Is the ground state in a magnetic field rotationally symmetric?

(a) A particle in the plane has H = −∇² − BL + B²r²/4 + v, with L its angular momentum, B = 2 and v = r/2 + 1/r. Let E(m) be its lowest energy with L = m. Without a field the ground state has m = 0. Prove or refute that it still has.
(b) As in (a), with v = r/2 + 2/r.
(c) As in (a), with v = r/2 + 4/r.

Bounds are rounded outwards (lower ones down, upper ones up). Differences and percentages come from the rounded numbers as printed.

(a) For ψ = rᵐe^(imθ)f(r) with m ≥ 0, f is a radial function in 2m + 2 dimensions with V = v + B²r²/4 − mB, and E(−m) = E(m) + 2mB.

For m = 2, V = r² + r/2 − 4 + 1/r. The state f = e^(−a²r²/2) has ⟨rⁿ⁺²⟩/⟨rⁿ⟩ = (n + 6)/(2a²) and ⟨r⟩ = 15√π/(16a), and kinetic energy 3a². So ⟨H⟩ = 3a² + 3/a² + 15√π/(32a) − 4 + 3√π·a/8, which has a minimum near a = 1.01, and a = 1 gives E(2) ≤ 3 + 3 + 15√π/32 − 4 + 3√π/8 = 2 + 27√π/32 < 3.50.

For m = 0, V = r² + r/2 + 1/r. For real W(r), integrating ‖ψ′ + Wψ‖² by parts gives H = A†A + U, with A = d/dr + W and U = V + div W − W², where div W = W′ + W/r (it is enough to treat ψ that vanish near r = 0). As A†A ≥ 0, E(0) ≥ inf U, and a number lies under U if the difference can be written with no negative term. With W = br + a, U = (1 − b²)r² + (1/2 − 2ab)r + 2b − a² + (a + 1)/r, and inf U is largest near a = −0.261 and b = 1.00. For W = r − 1/4,
  div W = 2 − 1/(4r) and W² = r² − r/2 + 1/16
  U = r + 31/16 + 3/(4r)
  r(U − 11/3) = r² − 83r/48 + 3/4 = (r − 83/96)² + 23/9216 ≥ 0
so E(0) ≥ 11/3 > 3.66.

So the claim is false. Uncertified, the levels for m = 0 to 4 are 4.025, 3.544, 3.494, 3.520 and 3.571. The proved E(0) − E(2) ≥ 3.66 − 3.5 = 0.16 is 30% of the numerical difference.

(b) For m = 4, V = r² + r/2 − 8 + 2/r. The state f = e^(−a²r²/2) has ⟨rⁿ⁺²⟩/⟨rⁿ⟩ = (n + 10)/(2a²) and ⟨r⟩ = 315√π/(256a), and kinetic energy 5a². So ⟨H⟩ = 5a² + 5/a² + 315√π/(512a) − 8 + 35√π·a/64, which has a minimum near a = 1.00, and a = 1 gives E(4) ≤ 5 + 5 + 315√π/512 − 8 + 35√π/64 = 2 + 595√π/512 < 4.06.

For m = 0, V = r² + r/2 + 2/r. With W = ar, U = (1 − a²)r² + r/2 + 2a + 2/r, and inf U is largest near a = 0.752. For W = r/2,
  div W = 1 and W² = r²/4
  U = 3r²/4 + r/2 + 1 + 2/r
  r(U − 17/4) = 3r³/4 + r²/2 − 13r/4 + 2 = (r − 1)²(3r/4 + 2) ≥ 0
so E(0) ≥ 17/4 = 4.25.

So the claim is false. Uncertified, the levels for m = 0 to 5 are 5.244, 4.381, 4.150, 4.075, 4.059 and 4.071. The proved E(0) − E(4) ≥ 4.25 − 4.06 = 0.19 is 16% of the numerical difference.

(c) For m = 5, V = r² + r/2 − 10 + 4/r. The state f = e^(−a²r²/2) has ⟨rⁿ⁺²⟩/⟨rⁿ⟩ = (n + 12)/(2a²) and ⟨r⟩ = 693√π/(512a), and kinetic energy 6a². So ⟨H⟩ = 6a² + 6/a² + 693√π/(1024a) − 10 + 63√π·a/64, which has a minimum near a = 0.989, and a = 1 gives E(5) ≤ 6 + 6 + 693√π/1024 − 10 + 63√π/64 = 2 + 1701√π/1024 < 4.95.

For m = 0, V = r² + r/2 + 4/r. With W = ar, U = (1 − a²)r² + r/2 + 2a + 4/r, and inf U is largest near a = 0.571. For W = r/2,
  div W = 1 and W² = r²/4
  U = 3r²/4 + r/2 + 1 + 4/r
  r(U − 47/8) = 3r³/4 + r²/2 − 39r/8 + 4 = (3/4)r(r − 1)² + 2(r − 45/32)² + 23/512 ≥ 0
so E(0) ≥ 47/8 > 5.87.

So the claim is false. Uncertified, the levels for m = 0 to 5 are 7.158, 5.916, 5.407, 5.155, 5.017 and 4.939. The proved E(0) − E(5) ≥ 5.87 − 4.95 = 0.92 is 41% of the numerical difference.